# A lower bound from sets of anticommuting Pauli strings: 4 electrons in 4 orbitals of Zn(SH)₃⁻ with its Zn–S6 bond stretched to 2.70 Å

Zn(SH)₃⁻, trigonal planar at the metal, with its Zn–S6 bond stretched from 2.27 to 2.70 Å. We keep 4 electrons in 4 localized RHF/def2-SVP orbitals, and freeze the other 78. Filled in the mean field: 1 = pz(S6), 2 = σ(Zn–S6). Empty: 3 = p(Zn), 4 = σ*(Zn–S6). Only the repulsion integrals that round to at least 30 millihartree in size are kept, and the mean field of the others is included in h.

H = Σ h_pq E_pq + ½ Σ (pq|rs) (E_pq E_rs − δ_qr E_ps), where E_pq = a†_p↑ a_q↑ + a†_p↓ a_q↓. It is defined by these rounded integrals, in units of 10 millihartree, with h_pq = h_qp and (pq|rs) = (qp|rs) = (rs|pq). Any others are zero.
h11 = −138, h22 = −158, h33 = −48, h44 = −53, h24 = 17
(11|11) = 46, (11|22) = 40, (11|33) = 18, (11|44) = 24, (22|22) = 50, (22|33) = 23, (22|44) = 31, (33|33) = 34, (33|44) = 27, (44|44) = 30
(12|12) = 4, (24|24) = 5
(11|24) = −6, (22|24) = −5, (33|24) = 3

Proved bounds are rounded outwards, and the gaps between them come from the printed numbers. Means, estimates and other approximate numbers below are rounded one at a time, so a list of them can miss its exact total in the last digit, and one that shows as zero may just be small. The bounds and gains that are used to compare choices come from unrounded coefficients, so a proof with rounded ones can differ from them. Choices that are combined are tuned again together, so their gains do not simply add.

The aim is to bound the lowest energy E with two up and two down electrons from below, mainly by using which terms of H anticommute.

## Pauli strings

Give each spin orbital a qubit, and write a string as its 4 up qubits, a dot and its 4 down qubits. The Jordan–Wigner mapping turns an occupation into (1 − Z)/2, and a hop a†_p a_q + a†_q a_p into (XZ…ZX + YZ…ZY)/2, running from p to q. With fixed numbers of up and down electrons, exchanging X and Y in a half that has an even number of each, as all of ours do, leaves a string's mean unchanged, and so does exchanging the two halves, in a ground state that is even or odd under reversing all spins. So we may add up the coefficients of such equivalent strings, and later use whichever of them is convenient. Then E is the mean, in that ground state, of
−198.5 + 35 ZIII·IIII + 43.5 IZII·IIII − 37 IIZI·IIII − 41.5 IIIZ·IIII + 18 ZZII·IIII + 9 ZIZI·IIII + 12 ZIIZ·IIII + 11.5 ZIII·ZIII + 20 ZIII·IZII + 9 ZIII·IIZI + 12 ZIII·IIIZ + 11.5 IZZI·IIII + 13 IZIZ·IIII + 12.5 IZII·IZII + 11.5 IZII·IIZI + 15.5 IZII·IIIZ + 13.5 IIZZ·IIII + 8.5 IIZI·IIZI + 13.5 IIZI·IIIZ + 7.5 IIIZ·IIIZ − 3 IXIX·IIII + 23 IXZX·IIII + 6 ZXZX·IIII + 6 IXZX·ZIII + 5 IXZX·IZII − 3 IXZX·IIZI + 4 XXII·XXII + 5 IXZX·IXZX

Each string P has P² = 1, so 1 ± P = (1 ± P)²/2 is a square. Bounding every string by itself gives E ≥ −198.5 − 410.5 = −609.

## A trial state

H is small enough to diagonalize numerically, so we use the ground state and its energy to choose a short trial state, allowing up to nine configurations and 36 determinants in all. For an upper bound, mix these configurations, where |2200⟩ means a†_1↑ a†_1↓ a†_2↑ a†_2↓ acting on the vacuum, and so on:
φ1 = |2200⟩
φ2 = |2002⟩
The determinant |2200⟩ has the energy −2·138 − 2·158 + 46 + 50 + 4·40 − 2·4 = −344. By the Slater–Condon rules, the lower triangle of ⟨φi|H + 344|φj⟩ is
φ1: 0
φ2: 5, 134
Take ψ = 20 φ1 − φ2. Then ⟨ψ|H + 344|ψ⟩ = −66 and ⟨ψ|ψ⟩ = 401, so E ≤ −344 − 66/401 ≤ −344.16.

## Using the numbers of electrons

A term c P wastes |c| + c ⟨P⟩, which we work out, like the later slacks and sums of squares, from unrounded means. In ψ, the strings with only Z waste about 210.3, because they can't all take their best signs at once, and the others waste 54.5. But the numbers of electrons are fixed, so
M↑ = ZIII·IIII + IZII·IIII + IIZI·IIII + IIIZ·IIII
is zero. So we can add ½ (M B + B M) for any B, which is the product M B without the pairs of strings that anticommute. Each string in B adds its coefficient to all its products with a single Z, so it can reduce several of them at once. We can also subtract a product (1 ± P)(1 ± P′) of commuting strings, which is a square, and wastes little if one factor nearly vanishes in ψ. We let B have a constant, each single Z and each hop with a nonzero (pq|rr), and allow every product in which P and P′ are single Z, or are ZZ that share a Z. We expect good multiples to cancel the strings whose signs are wrong for ψ, and to leave large ones with the right sign, as the next step will need those. To find the multiples, we don't use ψ, but look ahead, and tune them for a high bound together with sets of anticommuting strings of any size, with a small penalty on the products. We keep those multiples throughout, though others may suit single strings or pairs better. With multiples that were tuned numerically, together with anticommuting sets, adding
M↑ (2 − 8 ZIII·IIII − 10 IZII·IIII − IIZI·IIII − 3 IIIZ·IIII − 8.5 IIII·ZIII − 11.5 IIII·IZII − 0.5 IIII·IIZI − 4 IIII·IIIZ)
and subtracting
3(1 + ZIII·IIII)(1 + IIII·ZIII) + 0.5(1 + ZIII·IIII)(1 − IIII·IIIZ) + (1 + IZII·IIII)(1 + IIII·IZII) + 0.5(1 + IZII·IIII)(1 − IIII·IIZI) + 9.5(1 − IIZI·IIII)(1 − IIIZ·IIII) + 8(1 − IIZI·IIII)(1 − IIII·IIZI) + 9(1 − IIZI·IIII)(1 − IIII·IIIZ) + 3.5(1 − IIIZ·IIII)(1 − IIII·IIIZ)
leaves the constant −255.5 and these strings.

| string | coefficient | mean in ψ |
| --- | --- | --- |
| ZIII·IIII | 30.5 | −1.00 |
| IZII·IIII | 43 | −1.00 |
| IIIZ·IIII | −13.5 | 1.00 |
| ZIIZ·IIII | 1 | −1.00 |
| IZZI·IIII | 0.5 | −1.00 |
| IXIX·IIII | −3 | 0.00 |
| IXZX·IIII | 23 | 0.00 |
| ZXZX·IIII | 6 | 0.00 |
| IXZX·ZIII | 6 | 0.00 |
| IXZX·IZII | 5 | 0.00 |
| IXZX·IIZI | −3 | 0.00 |
| XXII·XXII | 4 | 0.00 |
| IXZX·IXZX | 5 | −0.10 |

The products waste about 0.0. Now the strings with only Z waste about 0.3 and the others 54.5, and bounding each by itself gives E ≥ −255.5 − 143.5 = −399.

## Pairs of anticommuting strings

Two strings anticommute when the number of places at which they have different letters, neither of them I, is odd. If all the strings in A = Σ c P anticommute with each other, their cross terms cancel and A² = Σ c². So for any r ≥ √(Σ c²), r + A ≥ (r + A)²/2r ≥ 0, and the whole set costs r in place of Σ |c|. We take r to be that root, rounded up. A small term x that joins a large term z then adds only about x²/2z. So we expect a string whose mean is small to do best with a partner that is large and already has the right sign. A large string can be divided among several sets, and it is best divided in proportion to the sizes of its partners.

Searching numerically through the 45 inequivalent pairs for the best bound, and then dropping any that add little, gives these.

| set | r | slack in ψ |
| --- | --- | --- |
| −3.7 IIIZ·IIII − 3 IXIX·IIII | 4.77 | 1.09 |
| 24.6 IZII·IIII + 23 IXZX·IIII | 33.68 | 9.20 |
| 6.5 IZII·IIII + 6 ZXZX·IIII | 8.85 | 2.38 |
| 6.5 IZII·IIII + 6 IXZX·ZIII | 8.85 | 2.38 |
| 5.4 IZII·IIII + 5 IXZX·IZII | 7.36 | 1.99 |
| −3.7 IIIZ·IIII − 3 IXZX·IIZI | 4.77 | 1.09 |
| 30.5 ZIII·IIII + 4 XXII·XXII | 30.77 | 0.27 |
| −6.1 IIIZ·IIII + 5 IXZX·IXZX | 7.89 | 1.32 |

That leaves, outside any set,
ZIIZ·IIII + 0.5 IZZI·IIII
whose sizes add up to 1.5, with a slack of about 0.01 in ψ.
Hence E ≥ −255.5 − 4.77 − 33.68 − 8.85 − 8.85 − 7.36 − 4.77 − 30.77 − 7.89 − 1.5 = −363.94.

## Larger sets

The same square shows that the means of anticommuting strings obey the uncertainty relation Σ ⟨P⟩² ≤ 1. The bound above, with its best shares, would be reached if each string had the mean −c/r of its set, or ±1 outside any set. A larger set can help only if those means break the relation. Repeat the numerical search, with sets of any size. Its result includes five larger sets. The table has the three with the largest r, and for comparison four random sets, cut to their three largest strings. The last column is what each would add alone to the pairs' bound (computed, not proved).

| source | strings | means that reach the bound | their sum of squares | the same sum in ψ | gain |
| --- | --- | --- | --- | --- | --- |
| the search | IZII·IIII, IXZX·IIII, YYII·XXII | −0.73, −0.68, −0.13 | 1.02 | 0.99 | 0.1 |
| the search | IIIZ·IIII, IXZX·IZII, IXZX·IXZX | 0.78, −0.68, −0.63 | 1.46 | 1.00 | 1.9 |
| the search | IZII·IIII, ZXZX·IIII, XXII·XXII | −0.73, −0.68, −0.13 | 1.02 | 0.99 | 0.1 |
| random | IZII·IIII, IXZX·IZII, IXZX·IYZY | −0.73, −0.68, −0.63 | 1.40 | 1.00 | 1.2 |
| random | ZIIZ·IIII, IXZX·IIII, YYII·XXII | −1.00, −0.68, −0.13 | 1.48 | 0.99 | 0.3 |
| random | IZZI·IIII, IXIX·IIII, YYII·XXII | −1.00, 0.63, −0.13 | 1.42 | 0.99 | 0.1 |
| random | IXIX·IIII, IZII·IXZX, YYII·XXII | 0.63, −0.68, −0.13 | 0.88 | 0.00 | 0.0 |

In full, that search gives these sets.

| set | r | slack in ψ |
| --- | --- | --- |
| −4 IIIZ·IIII − 3 IXIX·IIII | 5 | 1.02 |
| 6.8 IZII·IIII + 6 ZXZX·IIII + 0.6 XXII·XXII | 9.09 | 2.32 |
| 6.8 IZII·IIII + 6 IXZX·ZIII + 0.6 XXII·XXII | 9.09 | 2.32 |
| 26 IZII·IIII + 23 IXZX·IIII + 2.5 YYII·XXII | 34.81 | 8.94 |
| 3.4 IZII·IIII − 3 IXZX·IIZI + 0.3 YYII·XXII | 4.55 | 1.17 |
| −9.5 IIIZ·IIII + 5 IXZX·IZII + 5 IXZX·IXZX | 11.85 | 1.90 |

That leaves, outside any set,
30.5 ZIII·IIII + ZIIZ·IIII + 0.5 IZZI·IIII
whose sizes add up to 32, with a slack of about 0.01 in ψ.
Hence E ≥ −255.5 − 5 − 9.09 − 9.09 − 34.81 − 4.55 − 11.85 − 32 = −361.89.

## Result

So −361.89 ≤ E ≤ −344.16 is proved for this Hamiltonian. The window is 17.73 wide (about 177 millihartree). Diagonalizing in floating point gives E ≈ −344.19, which isn't part of the proof.